Low levels of a power-law potential, bounded by tangent power laws

In the continuum in three dimensions, H = −∇² + V(r) (ħ = 1, mass ½), with V(r) = r^(1/3). A level (n,ℓ) has n radial nodes and angular momentum ℓ. Bound (0,0), (0,1), (1,0), (1,1), (0,3), (2,0), (1,2), (0,4) and (1,3), with errors relative to each level's kinetic energy.

Bounds are rounded outwards (lower ones down, upper ones up). Errors and gaps come from the printed numbers.

Here V′ = 1/(3r^(2/3)) is positive, and V″ = −2/(9r^(5/3)). If V is a convex function of h(r), each tangent c + a h lies below V and bounds every level from below, by min–max. Concavity gives upper bounds. Any contact radius t is valid. The tables round the best t, and give the tangent's a and c, the level in the potential a h, and the bound that results. Errors are measured from the middle of the node count's intervals, in the last table.

For h = −1/r, rV″ + 2V′ = 4/(9r^(2/3)) is positive, so V is convex in h. Then a = t^(4/3)/3 and c = 4t^(1/3)/3. The Coulomb levels give E ≥ c − 0.25a²/N², with N = n + ℓ + 1. This is best where t³V′ = t^(7/3)/3 equals 2N².
level | N | t | a | c | level of a h | lower | error
(0,0) | 1 | 2.2 | 0.9538 | 1.7341 | −0.2274 | 1.506 | 47%
(0,1) | 2 | 3.9 | 2.0463 | 2.0987 | −0.2617 | 1.837 | 25%
(1,0) | 2 | 3.9 | 2.0463 | 2.0987 | −0.2617 | 1.837 | 70%
(1,1) | 3 | 5.5 | 3.236 | 2.3536 | −0.2909 | 2.062 | 49%
(0,3) | 4 | 7.1 | 4.549 | 2.5627 | −0.3233 | 2.239 | 13%
(2,0) | 3 | 5.5 | 3.236 | 2.3536 | −0.2909 | 2.062 | 78%
(1,2) | 4 | 7.1 | 4.549 | 2.5627 | −0.3233 | 2.239 | 37%
(0,4) | 5 | 8.6 | 5.873 | 2.7317 | −0.3449 | 2.386 | 11%
(1,3) | 5 | 8.6 | 5.873 | 2.7317 | −0.3449 | 2.386 | 30%

For h = r², rV″ − V′ = −5/(9r^(2/3)) is negative, so V is concave in h. Then a = 1/(6t^(5/3)) and c = 5t^(1/3)/6. The oscillator gives E ≤ c + M√a, with M = 4n + 2ℓ + 3. This is best where t³V′ = t^(7/3)/3 equals 0.5M².
level | M | t | a | c | level of a h | upper | error
(0,0) | 3 | 3.1 | 0.02529 | 1.2151 | 0.4771 | 1.693 | 33%
(0,1) | 5 | 4.7 | 0.01264 | 1.3959 | 0.5621 | 1.958 | 20%
(1,0) | 7 | 6.3 | 0.007756 | 1.5391 | 0.6165 | 2.156 | 39%
(1,1) | 9 | 7.8 | 0.005433 | 1.6527 | 0.6634 | 2.317 | 32%
(0,3) | 9 | 7.8 | 0.005433 | 1.6527 | 0.6634 | 2.317 | 11%
(2,0) | 11 | 9.3 | 0.004052 | 1.7525 | 0.7002 | 2.453 | 40%
(1,2) | 11 | 9.3 | 0.004052 | 1.7525 | 0.7002 | 2.453 | 26%
(0,4) | 11 | 9.3 | 0.004052 | 1.7525 | 0.7002 | 2.453 | 8.8%
(1,3) | 13 | 10.7 | 0.003208 | 1.8363 | 0.7363 | 2.573 | 22%

For h = ln r, rV″ + V′ = 1/(9r^(2/3)) is positive, so V is convex in h. Then a = t^(1/3)/3 and c = t^(1/3) (1 − ln(t)/3). By scaling, E ≥ c + a[ε − ½ ln a], where ε is a node-count bound for −∇² + ln r.
level | ε | t | a | c | level of a h | lower | error
(0,0) | 1.0443 | 2.6 | 0.45836 | 0.9371 | 0.6574 | 1.594 | 9.4%
(0,1) | 1.6411 | 4.3 | 0.54204 | 0.8355 | 1.0555 | 1.891 | 5.1%
(1,0) | 1.8474 | 5.1 | 0.5737669 | 0.7865 | 1.2193 | 2.005 | 13%
(1,1) | 2.1509 | 6.6 | 0.62526 | 0.6959 | 1.4917 | 2.187 | 9.4%
(0,3) | 2.2841 | 7.4 | 0.649565 | 0.64860 | 1.62380 | 2.2724 | 2.7%
(2,0) | 2.2896 | 7.4 | 0.649565 | 0.64860 | 1.62737 | 2.275 | 13%
(1,2) | 2.3874 | 8.1 | 0.66943 | 0.6079 | 1.7325 | 2.340 | 7.4%
(0,4) | 2.4971 | 8.9 | 0.690784 | 0.56226 | 1.85273 | 2.4149 | 2.2%
(1,3) | 2.5797 | 9.5 | 0.70597 | 0.5286 | 1.9441 | 2.472 | 6.2%

For h = √r, rV″ + V′/2 = −1/(18r^(2/3)) is negative, so V is concave in h. Then a = 2/(3t^(1/6)) and c = t^(1/3)/3. By scaling, E ≤ c + ε a^(4/5), where ε is a node-count bound for −∇² + √r.
level | ε | t | a | c | level of a h | upper | error
(0,0) | 1.8334 | 2.7 | 0.564956 | 0.46416 | 1.16110 | 1.6253 | 4.2%
(0,1) | 2.3005 | 4.4 | 0.520795 | 0.54621 | 1.36507 | 1.9113 | 2.4%
(1,0) | 2.5507 | 5.5 | 0.50178 | 0.5884 | 1.4692 | 2.058 | 5.5%
(1,1) | 2.8544 | 7 | 0.48201 | 0.6376 | 1.5921 | 2.230 | 4.2%
(0,3) | 2.9545 | 7.5 | 0.476503 | 0.65248 | 1.63281 | 2.2853 | 1.3%
(2,0) | 3.0512 | 8.1 | 0.47043 | 0.6694 | 1.6690 | 2.339 | 5.8%
(1,2) | 3.1204 | 8.4 | 0.46759 | 0.6776 | 1.6986 | 2.377 | 3.5%
(0,4) | 3.2124 | 9 | 0.462241 | 0.69336 | 1.73270 | 2.4261 | 1.0%
(1,3) | 3.3576 | 9.9 | 0.454956 | 0.71574 | 1.78815 | 2.5039 | 2.8%

A validated node count gives the true levels. They are shown with the gap between the best bounds above and the uncertified kinetic energy and mean radius:
level | E between | envelope gap | ⟨T⟩ | ⟨r⟩
(0,0) | 1.61567 and 1.61568 | 14% | 0.231 | 2.88
(0,1) | 1.90488 and 1.90489 | 7.5% | 0.272 | 4.56
(1,0) | 2.0418 and 2.0419 | 18% | 0.292 | 5.87
(1,1) | 2.2166 and 2.2167 | 14% | 0.317 | 7.38
(0,3) | 2.28117 and 2.28118 | 4.0% | 0.326 | 7.66
(2,0) | 2.3196 and 2.3197 | 19% | 0.331 | 8.62
(1,2) | 2.3650 and 2.3651 | 11% | 0.338 | 8.85
(0,4) | 2.42251 and 2.42252 | 3.2% | 0.346 | 9.14
(1,3) | 2.49410 and 2.49411 | 9.0% | 0.356 | 10.3

Of the eight steps between these levels in order of energy, the envelopes prove (0,0) < (0,1), (0,1) < (1,0), (1,0) < (1,1), (1,1) < (0,3), (2,0) < (1,2), (1,2) < (0,4) and (0,4) < (1,3). Convexity in −1/r itself (Baumgartner–Grosse–Martin) puts (1,0) above (0,1), (2,0) above (1,1), (1,2) above (0,3) and (1,3) above (0,4), in fact by 0.14, 0.10, 0.084 and 0.072. Concavity in r² puts (1,1) below (0,3), (2,0) below (1,2) and (1,2) below (0,4), in fact by 0.065, 0.045 and 0.057.